Extended Bose–Hubbard model on the two-leg ladder at filling 1/2

Each site of the infinite two-leg ladder holds any number of bosons, n = b†b. A site has 2 leg bonds and 1 rung bond.
H = −Σ_leg K_ij − ¼ Σ_rung K_ij + 3 Σ_leg n_i n_j + ¾ Σ_rung n_i n_j + Σ u_i, with K_ij = b_i†b_j + h.c. and u = 6n(n − 1).
Bound e, the lowest energy per site at mean density ⟨n⟩ = 1/2.

Bounds and percentage ranges are rounded outwards (lower ends down, upper ends up). Gaps and other percentages come from the printed numbers.

Anderson's bound writes H as a sum of overlapping cluster Hamiltonians h, each at least its lowest level. Single bonds need no chemical potential here. Each h conserves N = Σ n, so small N can be diagonalized (levels at or near the minimum are rounded down, to certified floors). For the tail of large N, h is bounded by a sum of one-site floors, since ±K_ij ≤ n_i + n_j, and n_i n_j ≥ 0.
A leg bond has h = −K₁₂ + 3n₁n₂ + (4/9)(u₁ + u₂). On |1, 1⟩, |2, 0⟩ (symmetrized) it is [3, −2; −2, 16/3]. For N = 0…2 the lowest levels are 0, −1.0001, 1.851. For whole n the floor is (8/3)n² − (11/3)n ≥ 5n − 20/3 on each end, so h ≥ 5N − 40/3, which is at least 1.6666 from N = 3 on.
A rung bond has 1/4 times the h of a leg bond.
So e ≥ −1.0001 + 1/2 × (−0.2501) ≥ −1.126.

For the star of bonds around a site, let h be 0.52u − 1.34n at the centre, plus the mean of 0.42u − 1.21n − K + 3n n_centre over its 2 leg neighbours, plus 0.06u − 0.13n − 0.125K + 0.375n n_centre for its rung neighbour. For N = 0…4 the lowest levels are 0, −1.7764, −1.774, −1.77, −1.116, and none is below 0.126 from there to N = 7. For whole n the floor is 3.12n² − 5.585n ≥ 2n − 4.465 on the centre, 1.26n² − 2.365n ≥ 2n − 3.69 on each of 2 tips and 0.36n² − 0.615n ≥ 2n − 4.7 on one tip, so h ≥ 2N − 16.545, which is at least −0.545 from N = 8 on. The stars add up to H with u replaced by u − 2.68n, so e ≥ 1.34 − 1.7764 ≥ −0.437.

Trial states bound e from above. The best Gutzwiller product of one-site states that was found has n = 0 on 2 of 4 sites, and n = 1 on 2 of 4 sites. On-site energy 0, neighbours' interaction 0 and hopping 0 give, allowing 0.001 for rounding errors, e ≤ 0.001. Products of clusters of 2 sites, holding 1/2 of the leg bonds, give −0.133. Matrix-product states of bond dimension 2, 4, 8 and 12 give −0.129, −0.261, −0.278 and −0.286.

In the table, a cluster's bonds first have equal weights within a class, each with its share of its ends. Then each u, n, K_ij and n_i n_j gets its own weight. The chemical potential is optimized for every entry. Sectors up to the listed N are certified one by one, on symmetric states, which hold the lowest level by Perron–Frobenius. A double star is a bond and every bond that touches it. 'With all neighbours' adds every adjacent site, and all bonds among them. A ball of radius 2 has the sites within two steps of one, and their bonds. An asterisk means that the tail's floor is reached, so a higher N could do better. Gaps from the reweighted bounds to −0.286 are relative to T = 0.602, the size of the hopping energy in the matrix-product state.
clusters | sites | N ≤ | states in the largest sector | e ≥ (equal) | e ≥ (reweighted) | gap | seconds
bonds | 2, 2 | 24 | 13 | −1.126 | −1.126 | 140% | 0.2
stars | 4 | 8 | 95 | −0.434 | −0.434 | 25% | 0.2
4-rings | 4 | 6 | 24 | −0.919 | −0.919 | 105% | 0.03
double stars | 6, 6 | 13 | 4284 | −0.453 | −0.410* | 21% | 3
two 4-rings on one bond | 6 | 11 | 1120 | −0.468 | −0.429 | 24% | 0.4
bonds with all neighbours | 6, 6 | 13 | 4284 | −0.532 | −0.410* | 21% | 3
balls of radius 2 | 8 | 17 | 173547 | −0.389 | −0.349 | 10% | 100
4-rings with all neighbours | 8 | 17 | 86526 | −0.474 | −0.396 | 18% | 45

Once averaged over the lattice's symmetries, a state has the same ⟨n⟩, ⟨u⟩ and ⟨K⟩ throughout each class, and reweighting exploits that. The optimum of the equally weighted balls of radius 2 has these uncertified averages:
part | averages | its best share of the class's u or K
α: 1 site of degree 3 | ⟨n⟩ = 0.48, ⟨u⟩ = 0.046 | 0.33
β: 2 sites of degree 3 | ⟨n⟩ = 0.51, ⟨u⟩ = 0.048 | 0.46
γ: 1 site of degree 3 | ⟨n⟩ = 0.52, ⟨u⟩ = 0.057 | 0.05
δ: 2 sites of degree 1 | ⟨n⟩ = 0.50, ⟨u⟩ = 0.029 | 0.10
ε: 2 sites of degree 2 | ⟨n⟩ = 0.49, ⟨u⟩ = 0.039 | 0.06
2 leg bonds α–β | ⟨K⟩ = 0.56 | 0.62
1 rung bond α–γ | ⟨K⟩ = 0.18 | 0.38
2 leg bonds β–δ | ⟨K⟩ = 0.78 | 0.30
2 rung bonds β–ε | ⟨K⟩ = 0.19 | 0.62
2 leg bonds γ–ε | ⟨K⟩ = 0.70 | 0.08
After reweighting, ⟨u⟩ = 0.051 on sites, ⟨K⟩ = 0.67 on leg bonds and ⟨K⟩ = 0.28 on rung bonds. Leaving the weights of n, of u or of the bonds unoptimized gives −0.364, −0.361 or −0.388. With all weights free, also making equivalent sites agree on every P(n) up to n = 4 adds nothing visible. At the reweighted optimum (−0.349) the 8-site cluster has N = 3, 4 and 5 with weights 0.42, 0.17 and 0.41, and P(n) ≈ 0.504, 0.492, 0.004, <0.001, … on a site of degree 3, against 0.503, 0.494, 0.003, <0.001, … in the matrix-product state. Thus −0.349 ≤ e ≤ −0.286, and the Gutzwiller bound is too high by 47% to 59% of T.

With the hopping scaled by s, using reweighted double stars:
s | e ≥ | Gutzwiller e ≤ | its largest |⟨b⟩|
1/4 | −0.021 | 0.001 | 0
1/2 | −0.098 | 0.001 | 0
3/4 | −0.235 | 0.001 | 0
5/4 | −0.610 | −0.029 | 0.62
3/2 | −0.826 | −0.241 | 0.62
2 | −1.290 | −0.691 | 0.64
As e is concave in s, the true hopping energy at s = 1 is at least (−1.29 + 0.286)/1 = −1.004 and at most (−0.286 + 0.098)/0.5 = −0.376.